Bounds on BeHeH⁵⁺ (line, R = 2 bohr) carried over from other molecules

Two electrons move in the continuum around fixed nuclei: He, Be and H lie on a line in that order, with spacing R, where R = 2. In atomic units Ĥ = h₁ + h₂ + 1/r₁₂, with h = −∇²/2 − 2/r_He − 4/r_Be − 1/r_H. Energies omit the nuclear repulsion, 4/2 + 8/2 + 2/4 = 6.5. The point group is C∞v, of whose rotations about the z axis only multiples of 45° are used to sort the states. How well do certified results for other charges and sizes bound the energy E of its lowest singlet and triplet, with no new integral?

Bounds are rounded outwards (lower ones down, upper ones up), with L/κ and its weighted sum rounded down. Percentages come from the printed numbers.

Let another molecule have the certified lower bound L, and fit on some of these centres when enlarged κ times. Scaling gives κT − ΣZ/r + 1/r₁₂ ≥ L/κ with its charges Z, where T is the kinetic energy. From a library of solved molecules of comparable charge and size, a linear program picks some, with weights w that use no more repulsion than Ĥ has (Σw ≤ 1), and leave a share t = 1 − Σwκ ≥ 0 of T. If charges totalling z are missing once w is rounded down, they and tT are bounded like a hydrogenic atom, which costs z²/t for singlets and 5z²/(8t) for triplets. Then E is at least Σ wL/κ less that cost. Each row names a molecule, its charges and the centres that it is put on, and κ is the first two centres' distance here over that in the molecule (rounded up if irrational). The linear program is run with molecules of up to two and then three centres, and a run is left out if it closes under a tenth of the remaining gap to the direct upper bound below.

singlets of diatomics | L | κ | Z at He | Z at Be | Z at H | L/κ | w
BeLi⁵⁺ (4, 3) on Be, He | −16.677 | 2/2 = 1 | 3 | 4 | 0 | −16.677 | 2/3
BeLi⁵⁺ (4, 3) on Be, H | −16.677 | 2/2 = 1 | 0 | 4 | 3 | −16.677 | 1/3
weighted sum |  | 1 | 2 | 4 | 1 | −16.6770 | 1

No charge is missing, so E ≥ −16.6770. From above, the library's best singlet trial function for this shape, that of BeH₂⁴⁺ (1, 4, 1) on He, Be, H, with κ = 1, has T ≤ 13.653, 1/r₁₂ ≤ 2.191 and Σ1/r ≥ 1.000 at He/H and 7.374 at Be, so E ≤ 13.653 + (2.191 − 3·1.000 − 4·7.374) ≤ −16.652.

triplets of diatomics | L | κ | Z at He | Z at Be | Z at H | L/κ | w
BeLi⁵⁺ (4, 3) on Be, He | −15.518 | 2/2 = 1 | 3 | 4 | 0 | −15.518 | 2/3
BeLi⁵⁺ (4, 3) on Be, H | −15.518 | 2/2 = 1 | 0 | 4 | 3 | −15.518 | 1/3
weighted sum |  | 1 | 2 | 4 | 1 | −15.5180 | 1

No charge is missing, so E ≥ −15.5180.

triplets of up to three centres | L | κ | Z at He | Z at Be | Z at H | L/κ | w
BHe₂⁷⁺ (2, 5, 2) on He, Be, H | −20.802 | 2/1.5 = 4/3 | 2 | 5 | 2 | −15.602 | 0.5
LiHe³⁺ (3, 2) on Be, He | −7.841 | 2/3 = 2/3 | 2 | 3 | 0 | −11.762 | 0.5
weighted sum |  | 1 | 2 | 4 | 1 | −13.6820 | 1

No charge is missing, so E ≥ −13.6820. From above, the library's best triplet trial function for this shape, that of BLiH⁷⁺ (3, 5, 1) on He, Be, H, with κ = 4/3, has T ≤ 17.031, 1/r₁₂ ≤ 0.719 and Σ1/r ≥ 3.597 at He, 5.737 at Be and 1.013 at H, so E ≤ 17.031/(4/3)² + (0.719 − 2·3.597 − 4·5.737 − 1.013)/(4/3) ≤ −13.247.

Solving this system directly shows the losses. In brackets is each bound's distance from the direct upper bound, relative to the ionization energy (the ion's ground energy, from a separate trial function, less this level's upper bound: −9.501 + 16.658 = 7.157 for ¹Σ⁺, −9.501 + 13.317 = 3.816 for ³Σ⁺):

spin | direct enclosure | direct, without electron repulsion | carried lower bounds | carried upper bound
singlet | [−16.6586976, −16.6586786] | −19.016 (33%) | −16.6770 (0.26%) | −16.652 (0.093%)
triplet | [−13.3172657, −13.3171791] | −13.915 (16%) | −15.5180 (58%), −13.6820 (9.6%) | −13.247 (1.8%)

The carried bounds alone put the triplet at least 2.9700 above the singlet.